A lower bound worked in full for methylphosphaethyne (CH₃CP), (4e, 4o)

The model geometry is C3v, with these bond lengths in Å: C1–P 1.55; C1–C2 1.46; C2–H1, C2–H2, C2–H3 1.10. Angles: P–C1–C2 180°, H1–C2–C1 111°. H is the Coulomb Hamiltonian of 4 electrons in the 4 natural orbitals of a ¹A′ CASSCF/def2-SVP solution, with 13 inner orbitals (11 a′, 2 a″) kept full.

Orbitals (Cs labels; main atomic weights):
1 (a′), 2 (a″): π(C1–P); P 3p 51%, C1 2p 47%
3 (a′), 4 (a″): π*(C1–P); C1 2p 50%, P 3p 48%

With E_pq = Σ_σ a†_pσ a_qσ, and leaving out the constant energy of the nuclei and inner orbitals, H = Σ h_pq E_pq + ½ Σ (pq|rs)(E_pq E_rs − δ_qr E_ps). The integrals below, rounded to whole millihartrees (mEh), define this finite model, whose lower bounds say nothing about the continuum. Those not related to them by permutation symmetry are zero.
h₁₁ = −1501, h₂₂ = −1501, h₃₃ = −1247, h₄₄ = −1247, h₁₃ = 105, h₂₄ = 105
(11|11) = 407, (22|22) = 407, (33|33) = 429, (44|44) = 429, (11|22) = 372, (11|33) = 404, (11|44) = 374, (22|33) = 374, (22|44) = 404, (33|44) = 393
(12|12) = 17, (13|13) = 119, (14|14) = 12, (23|23) = 12, (24|24) = 119, (34|34) = 18
(11|13) = −38, (11|24) = −36, (12|14) = −1, (12|23) = −1, (12|34) = 15, (13|22) = −36, (13|24) = 95, (13|33) = −54, (13|44) = −49, (14|23) = 12, (14|34) = −2, (22|24) = −38, (23|34) = −2, (24|33) = −49, (24|44) = −54

Enclose its lowest singlet energy E by a trial state and a certificate short enough to check.

Energy bounds are rounded outwards (lower ones down, upper ones up), and floors on eigenvalues and the certificate's constant are rounded down. Gaps come from the printed energies.

The determinant Φ with occupations |2200⟩ has E₀ = 2h₁₁ + 2h₂₂ + (11|11) + (22|22) + 4(11|22) − 2(12|12) = −3736. These orthogonal functions have its spin:
E₃₁E₄₂Φ, with squared norm 4 and coupling to Φ 4(13|24) − 2(14|23) = 356
E₃₁²Φ/2, with coupling to Φ (13|13) = 119, lies −2h₁₁ + 2h₃₃ − (11|11) + (33|33) − 4(11|22) + 4(22|33) + 2(12|12) − 2(23|23) = 548 above it
E₄₂²Φ/2, with coupling to Φ (24|24) = 119
E₃₁²E₄₂²Φ/4, with coupling to Φ 0
On Φ and these, H − E₀ has the lower triangle [0; 356, 3078; 119, 350, 548; 119, 350, 0, 548; 0, 356, 119, 119, 1142]. The coefficients 1, −0.08, −0.16, −0.16, 0.05 give E ≤ −3736 − 71.2442/1.0793 ≤ −3802.00. Full CI, which is numerically exact, gives E ≤ −3804.507, so the correlation energy E₀ − E is 68.507 mEh.

On 4 electrons, H is a sum over pairs of K = (h + h′)/3 + v, where h and h′ act on the pair's two electrons and v is their repulsion. A singlet has on average 3 singlet and 3 triplet pairs. Each costs at least K's lowest eigenvalue for its spin (the D condition). The normalized pair 11 has 2×(−1501)/3 + 407 = −593.7, and 12 has (−1501 − 1501)/3 + 372 ± 17. Here are K's blocks, as rounded lower triangles, each with a floor on its eigenvalues that was proved by exact elimination.
Singlet 11, 13, 22, 24, 33, 44: [−593.7; −4.2, −393.0; 17.0, −1.4, −593.7; −1.4, 27.0, −4.2, −393.0; 119.0, −26.9, 12.0, −2.8, −402.3; 12.0, −2.8, 119.0, −26.9, 18.0, −402.3] ≥ −659.0
Singlet 12, 14, 23, 34: [−611.7; −2.0, −530.0; −2.0, 110.0, −530.0; 107.0, −16.0, −16.0, −420.3] ≥ −659.8
Triplet 12, 14, 23, 34: [−645.7; 0, −554.0; 0, −80.0, −554.0; 83.0, −12.0, 12.0, −456.3] ≥ −677.2
Triplet 13, 24: [−631.0; 3.0, −631.0] ≥ −634.0
So E ≥ −3×659.8 − 3×677.2 = −4011.0, a gap of 301% of the correlation energy.

Holes give the Q condition. The full shell has the Fock elements F₁₁ = −1501 + 407 + 2×372 − 17 + 2×404 − 119 + 2×374 − 12 = 1058, F₂₂ = −1501 + 407 + 2×372 − 17 + 2×374 − 12 + 2×404 − 119 = 1058, F₃₃ = −1247 + 429 + 2×404 − 119 + 2×374 − 12 + 2×393 − 18 = 1375, F₄₄ = −1247 + 429 + 2×374 − 12 + 2×404 − 119 + 2×393 − 18 = 1375, F₁₃ = −154 and F₂₄ = −154, and the energy tr(h + F) = −630. Its 4 holes have −F for h and the same repulsion, and form 3 singlet and 3 triplet pairs.
Singlet 11, 13, 22, 24, 33, 44: [−298.3; 18.9, −288.0; 17.0, −1.4, −298.3; −1.4, 27.0, 18.9, −288.0; 119.0, −3.8, 12.0, −2.8, −487.7; 12.0, −2.8, 119.0, −3.8, 18.0, −487.7] ≥ −554.1
Singlet 12, 14, 23, 34: [−316.3; 14.3, −425.0; 14.3, 110.0, −425.0; 107.0, 0.3, 0.3, −505.7] ≥ −554.2
Triplet 12, 14, 23, 34: [−350.3; 16.3, −449.0; −16.3, −80.0, −449.0; 83.0, 4.3, −4.3, −541.7] ≥ −572.8
Triplet 13, 24: [−526.0; 3.0, −526.0] ≥ −529.0
So E ≥ −630 − 3×554.2 − 3×572.8 = −4011.0, a gap of 301%.

Subtracting squares first does better. Let γ_pq = ⟨E_pq⟩ and Γ_pq,rs = Σ_στ ⟨a†_pσ a†_qτ a_sτ a_rσ⟩ = Γ_qp,sr = Γ_rs,pq in a real state, so that ⟨H⟩ = Σ h_pq γ_pq + ½ Σ (pr|qs) Γ_pq,rs. ‖B‖² is ⟨B†B⟩ summed over any spin components, P†_pq = a†_p↑a†_q↓ + a†_q↑a†_p↓ (one term if p = q), and σ_pq = a†_p σ a_q with Pauli's matrices.
s₁ = ‖E₂₄ + 0.55E₁₃ + 0.27E₃₁ + 0.26E₄₂‖² = 0.0729γ₁₁ + 0.0676γ₂₂ + 0.3025γ₃₃ + γ₄₄ + 0.3754Γ₁₃,₃₁ + 1.0676Γ₂₄,₄₂ + 0.297Γ₁₁,₃₃ + 0.826Γ₁₂,₃₄ + 1.2404Γ₁₄,₃₂ + 0.52Γ₂₂,₄₄
s₂ = ‖P†₂₂ + 0.84P†₁₁ + 0.18P†₄₄ + 0.17P†₃₃‖² = 1.7669 − 0.7056γ₁₁ − γ₂₂ − 0.0289γ₃₃ − 0.0324γ₄₄ + 0.3528Γ₁₁,₁₁ + 0.5Γ₂₂,₂₂ + 0.01445Γ₃₃,₃₃ + 0.0162Γ₄₄,₄₄ + 0.84Γ₁₁,₂₂ + 0.1428Γ₁₁,₃₃ + 0.1512Γ₁₁,₄₄ + 0.17Γ₂₂,₃₃ + 0.18Γ₂₂,₄₄ + 0.0306Γ₃₃,₄₄
s₃ = ‖E₁₃ + 0.18E₄₂ + 0.16E₃₁ − 0.15E₄₄‖² = 0.0256γ₁₁ + 0.0324γ₂₂ + γ₃₃ + 0.0225γ₄₄ − 0.054γ₂₄ + 1.0256Γ₁₃,₃₁ + 0.0324Γ₂₄,₄₂ + 0.0225Γ₄₄,₄₄ + 0.32Γ₁₁,₃₃ + 0.36Γ₁₂,₃₄ + 0.0576Γ₁₄,₃₂ − 0.348Γ₁₄,₃₄ − 0.054Γ₂₄,₄₄
s₄ = ‖σ₂₄ + 0.99σ₁₃ − 0.27σ₃₁ − 0.27σ₄₂‖² = 0.2187γ₁₁ + 0.2187γ₂₂ + 2.9403γ₃₃ + 3γ₄₄ − 2.106Γ₁₃,₁₃ − 1.053Γ₁₃,₃₁ − 2.1458Γ₂₄,₂₄ − 1.0729Γ₂₄,₄₂ + 1.6038Γ₁₁,₃₃ + 1.0746Γ₁₂,₃₄ + 2.1492Γ₁₂,₄₃ − 4.2516Γ₁₄,₂₃ − 2.1258Γ₁₄,₃₂ + 1.62Γ₂₂,₄₄
s₅ = ‖E₂₁ + 0.83E₄₃ − 0.7E₁₂ − 0.58E₃₄‖² = γ₁₁ + 0.49γ₂₂ + 0.6889γ₃₃ + 0.3364γ₄₄ + 1.49Γ₁₂,₂₁ + 1.0253Γ₃₄,₄₃ − 1.4Γ₁₁,₂₂ − 2.322Γ₁₃,₂₄ + 2.472Γ₁₄,₂₃ − 0.9628Γ₃₃,₄₄
s₆ = ‖E₁₂ + 0.86E₃₄ + 0.7E₂₁ + 0.6E₄₃‖² = 0.49γ₁₁ + γ₂₂ + 0.36γ₃₃ + 0.7396γ₄₄ + 1.49Γ₁₂,₂₁ + 1.0996Γ₃₄,₄₃ + 1.4Γ₁₁,₂₂ + 2.404Γ₁₃,₂₄ + 2.56Γ₁₄,₂₃ + 1.032Γ₃₃,₄₄
s₇ = ‖P†₁₁ − 0.84P†₂₂ + 0.16P†₃₃ − 0.14P†₄₄‖² = 1.7508 − γ₁₁ − 0.7056γ₂₂ − 0.0256γ₃₃ − 0.0196γ₄₄ + 0.5Γ₁₁,₁₁ + 0.3528Γ₂₂,₂₂ + 0.0128Γ₃₃,₃₃ + 0.0098Γ₄₄,₄₄ − 0.84Γ₁₁,₂₂ + 0.16Γ₁₁,₃₃ − 0.14Γ₁₁,₄₄ − 0.1344Γ₂₂,₃₃ + 0.1176Γ₂₂,₄₄ − 0.0224Γ₃₃,₄₄
s₈ = ‖E₁₄ + 0.96E₂₃ − 0.04E₁₂‖² = 0.0016γ₂₂ + 0.9216γ₃₃ + γ₄₄ − 0.08γ₂₄ + 0.0016Γ₁₂,₂₁ + Γ₁₄,₄₁ + 0.9216Γ₂₃,₃₂ − 0.08Γ₁₂,₄₁ − 0.0768Γ₁₃,₂₂ + 1.92Γ₁₃,₄₂

In ⟨H⟩ − 163.7s₁ − 45.2s₂ − 108.6s₃ − 8s₄ − 15s₅ − 8s₆ − 15s₇ − 30.6s₈, these coefficients change:
constant: −1.7669×45.2 − 1.7508×15 ≥ −106.13
γ₁₁: −1501 − 0.0729×163.7 + 0.7056×45.2 − 0.0256×108.6 − 0.2187×8 − 15 − 0.49×8 + 15 ≈ −1489.49
γ₂₂: −1501 − 0.0676×163.7 + 45.2 − 0.0324×108.6 − 0.2187×8 − 0.49×15 − 8 + 0.7056×15 − 0.0016×30.6 ≈ −1476.95
γ₃₃: −1247 − 0.3025×163.7 + 0.0289×45.2 − 108.6 − 2.9403×8 − 0.6889×15 − 0.36×8 + 0.0256×15 − 0.9216×30.6 ≈ −1468.37
γ₄₄: −1247 − 163.7 + 0.0324×45.2 − 0.0225×108.6 − 3×8 − 0.3364×15 − 0.7396×8 + 0.0196×15 − 30.6 ≈ −1476.95
γ₂₄: 210 + 0.054×108.6 + 0.08×30.6 ≈ 218.31
Γ₁₁,₁₁: 203.5 − 0.3528×45.2 − 0.5×15 ≈ 180.05
Γ₁₂,₂₁: 17 − 1.49×15 − 1.49×8 − 0.0016×30.6 ≈ −17.32
Γ₁₃,₁₃: 404 + 2.106×8 ≈ 420.85
Γ₁₃,₃₁: 119 − 0.3754×163.7 − 1.0256×108.6 + 1.053×8 ≈ −45.41
Γ₁₄,₄₁: 12 − 30.6 = −18.6
Γ₂₂,₂₂: 203.5 − 0.5×45.2 − 0.3528×15 ≈ 175.61
Γ₂₃,₃₂: 12 − 0.9216×30.6 ≈ −16.2
Γ₂₄,₂₄: 404 + 2.1458×8 ≈ 421.17
Γ₂₄,₄₂: 119 − 1.0676×163.7 − 0.0324×108.6 + 1.0729×8 ≈ −50.7
Γ₃₃,₃₃: 214.5 − 0.01445×45.2 − 0.0128×15 ≈ 213.65
Γ₃₄,₄₃: 18 − 1.0253×15 − 1.0996×8 ≈ −6.18
Γ₄₄,₄₄: 214.5 − 0.0162×45.2 − 0.0225×108.6 − 0.0098×15 ≈ 211.18
Γ₁₁,₂₂: 17 − 0.84×45.2 + 1.4×15 − 1.4×8 + 0.84×15 ≈ 1.43
Γ₁₁,₃₃: 119 − 0.297×163.7 − 0.1428×45.2 − 0.32×108.6 − 1.6038×8 − 0.16×15 ≈ 13.94
Γ₁₁,₄₄: 12 − 0.1512×45.2 + 0.14×15 ≈ 7.27
Γ₁₂,₃₄: 190 − 0.826×163.7 − 0.36×108.6 − 1.0746×8 ≈ 7.09
Γ₁₂,₄₁: −2 + 0.08×30.6 ≈ 0.45
Γ₁₂,₄₃: 24 − 2.1492×8 ≈ 6.81
Γ₁₃,₂₂: −2 + 0.0768×30.6 ≈ 0.35
Γ₁₃,₂₄: 30 + 2.322×15 − 2.404×8 ≈ 45.6
Γ₁₃,₄₂: 24 − 1.92×30.6 ≈ −34.75
Γ₁₄,₂₃: 30 + 4.2516×8 − 2.472×15 − 2.56×8 ≈ 6.45
Γ₁₄,₃₂: 190 − 1.2404×163.7 − 0.0576×108.6 + 2.1258×8 ≈ −2.3
Γ₁₄,₃₄: −98 + 0.348×108.6 ≈ −60.21
Γ₂₂,₃₃: 12 − 0.17×45.2 + 0.1344×15 ≈ 6.33
Γ₂₂,₄₄: 119 − 0.52×163.7 − 0.18×45.2 − 1.62×8 − 0.1176×15 ≈ 11.02
Γ₂₄,₄₄: −108 + 0.054×108.6 ≈ −102.14
Γ₃₃,₄₄: 18 − 0.0306×45.2 + 0.9628×15 − 1.032×8 + 0.0224×15 ≈ 23.14
Sharing each, unrounded, among its equal moments gives new integrals, and a new K.
Singlet 11, 13, 22, 24, 33, 44: [−632.89; −4.24, −610.51; 1.43, 0.25, −633.42; −1.41, 5.42, −2.28, −614.17; 13.94, −26.87, 6.33, −2.83, −551.60; 7.27, −2.83, 11.02, −20.76, 23.14, −562.28] ≥ −635.47
Singlet 12, 14, 23, 34: [−634.13; 0.61, −633.41; −2.00, 2.08, −623.97; 6.95, 2.90, −14.61, −594.95] ≥ −635.45
Triplet 12, 14, 23, 34: [−599.49; 0.16, −596.21; 0, 4.38, −591.57; 0.14, 6.90, 10.61, −582.59] ≥ −599.53
Triplet 13, 24: [−519.69; 40.18, −512.76] ≥ −556.56
So E ≥ −106.13 − 3×635.47 − 3×599.53 = −3811.13, a gap of 9.7%, and with the short trial state −3811.13 ≤ E ≤ −3802.00.

What each square buys, with the weights optimized afresh each time:
square | E ≥ with those up to it | E ≥ with all but it
s₁ | −3868.7 | −3981.3
s₂ | −3857.6 | −3839.9
s₃ | −3837.5 | −3841.4
s₄ | −3826.0 | −3819.8
s₅ | −3821.1 | −3816.7
s₆ | −3820.1 | −3820.9
s₇ | −3816.4 | −3818.9
s₈ | −3810.9 | −3816.4

A semidefinite program over all squares of aa, a†a† and a†a (DQG) certifies −3807.23 (a gap of 4.0%, in 0.02 s). Adding T1 and T2′, the sums of two squares of cubic operators whose three-electron terms cancel, gives −3805.347 (a gap of 1.2%, in 0.05 s).